Local energies of the spin-3/2 XXZ bond-alternating chain with single-ion anisotropy

Each cell n ∈ ℤ has spins aₙ and bₙ of length 3/2 (ħ = 1), and

H = Σₙ [aˣₙbˣₙ + aʸₙbʸₙ + 0.5 aᶻₙbᶻₙ + 0.75 (bˣₙaˣₙ₊₁ + bʸₙaʸₙ₊₁) + 0.375 bᶻₙaᶻₙ₊₁ + (aᶻₙ)² + (bᶻₙ)²].

Bound the ground-state energy per cell, e, by Barta's inequality with Jastrow functions.

Bounds are rounded outwards (lower ones down, upper ones and ⟨H⟩ up). Gaps come from the printed bounds.

Turning every aₙ by π about z leaves no positive off-diagonal element. The ground state is then nonnegative, so for any ψ > 0, e is an average of the local energy Hψ/ψ per cell over configurations, and at least its minimum. For spins of length s and z component m, put ψ = φ Π √binomial(2s, s + m). A step from m to m ± 1 then contributes s ∓ m in place of a square root. A pattern lists the sites in the order a₁, b₁, a₂, … and repeats. Single and double arrows are m = ±½ and ±3/2.

For φ = 1 the local energy is 6.46875 on ⇑⇑, 0.53125 on ⇑↑, −3.40625 on ⇑↓, −5.34375 on ⇑⇓ and −4.09375 on ↑↓, and a search of all patterns finds nothing lower than −5.34375.

For φ = Πₙ u^((aᶻₙ)² + (bᶻₙ)²), lowering aᶻₙ and raising bᶻₙ multiplies φ by u^(−2aᶻₙ + 2bᶻₙ + 2); lowering bᶻₙ and raising aᶻₙ₊₁, by u^(−2bᶻₙ + 2aᶻₙ₊₁ + 2) (with the values before the move).

pattern | local energy | at u = 25/24
⇑⇑ | 6.46875 | 6.4688
⇑↑ | 0.53125 | 0.5313
⇑↓ | 1.84375 − 5.25u⁻² | −2.9947
⇑⇓ | 2.53125 − 7.875u⁻⁴ | −4.1574
↑↑ | 0.71875 − 3.5u² | −3.0790
↑↓ | −3.21875 − 0.875u⁴ | −4.2490

Each piece of the local energy depends on at most two consecutive spins, so a configuration is a path through overlapping words, and the lowest is a cycle. The table shows a few, including the lowest from a search of them all, the pattern ↑↓, so e ≥ −4.2490.

For φ = Πₙ u^((aᶻₙ)² + (bᶻₙ)²) v^(2 aᶻₙbᶻₙ) w^(2 bᶻₙaᶻₙ₊₁), lowering aᶻₙ and raising bᶻₙ multiplies φ by u^(−2aᶻₙ + 2bᶻₙ + 2) v^(2aᶻₙ − 2bᶻₙ − 2) w^(−2bᶻₙ₋₁ + 2aᶻₙ₊₁); lowering bᶻₙ and raising aᶻₙ₊₁, by u^(−2bᶻₙ + 2aᶻₙ₊₁ + 2) v^(−2aᶻₙ + 2bᶻₙ₊₁) w^(2bᶻₙ − 2aᶻₙ₊₁ − 2).

pattern | local energy | at u = 7/8, v = 9/10, w = 14/15
⇑⇑ | 6.46875 | 6.4688
⇑↑ | 3.15625 − 1.5w² − 1.125v² | 0.9383
⇑↓ | 1.84375 − 3u⁻²v²w⁴ − 2.25u⁻²v⁴w² | −2.2443
⇑⇓ | 2.53125 − 4.5u⁻⁴v⁴w⁶ − 3.375u⁻⁴v⁶w⁴ | −3.1201
↑↓ | 0.28125 − 2w² − 1.5v² − 0.5u⁴v⁻⁴w⁻² − 0.375u⁴v⁻²w⁻⁴ | −3.54641
⇑⇑⇓⇓ | 4.78125 − 3.375u⁻⁴v⁻⁶w⁴ | −3.4399
↑↓↓↑ | 0.46875 − 2w⁻² − 1.5u²w⁻² − 0.5u⁴v⁻⁴w² | −3.5347
⇑↓⇓⇑↑⇓ | 163/96 − 1.125u⁻⁴v²w⁴ − 1.5u⁻⁴v⁴w⁻² − 2u⁻²v² | −3.5250

With words of four spins, the search finds no cycle below the pattern ↑↓, so e ≥ −3.5465.

A matrix-product state of bond dimension 32 gives e ≤ −3.218. Each row below optimizes one factor for every product of z components of its type and of even degree. Distances count places in the order above. The factors printed above were simplified, so a row of the same type can do better. A gap is the distance to −3.218 as a fraction of that bound's depth below the infinite-temperature energy of 2.5.

products | factors | e ≥ | gap | some lowest patterns | ⟨H⟩ in ψ | time
one site | 2 | −4.237 | 18% | ↑↓, ⇓⇑ | −2.307 | 0.01 s
pairs, distance ≤ 1 | 4 | −3.538 | 5.6% | ↑↓, ↓↑, ⇑⇑⇓⇓ | −2.967 | 0.02 s
pairs, distance ≤ 2 | 6 | −3.531 | 5.5% | ↑↓, ↓↑, ⇓⇑ | −2.996 | 0.06 s
degree ≤ 4, distance ≤ 1 | 10 | −3.507 | 5.1% | ↑↓, ↓↑, ↑↑↓↓ | −2.961 | 0.1 s
degree ≤ 4, distance ≤ 2 | 24 | −3.421 | 3.6% | ↑↓, ↓↑, ⇑↑⇓↓ | −3.072 | 1 s

So local energies and that state give −3.421 ≤ e ≤ −3.218. The lower bound comes from the optimized factors of the row “degree ≤ 4, distance ≤ 2”, by a separate certificate that is not printed. For comparison, locally translation-invariant density matrices on five spins give e ≥ −3.329 (3 s), a gap of 0.111, which is 1.8 times narrower than the 0.203 of local energies. Altogether, with those density matrices, −3.329 ≤ e ≤ −3.218.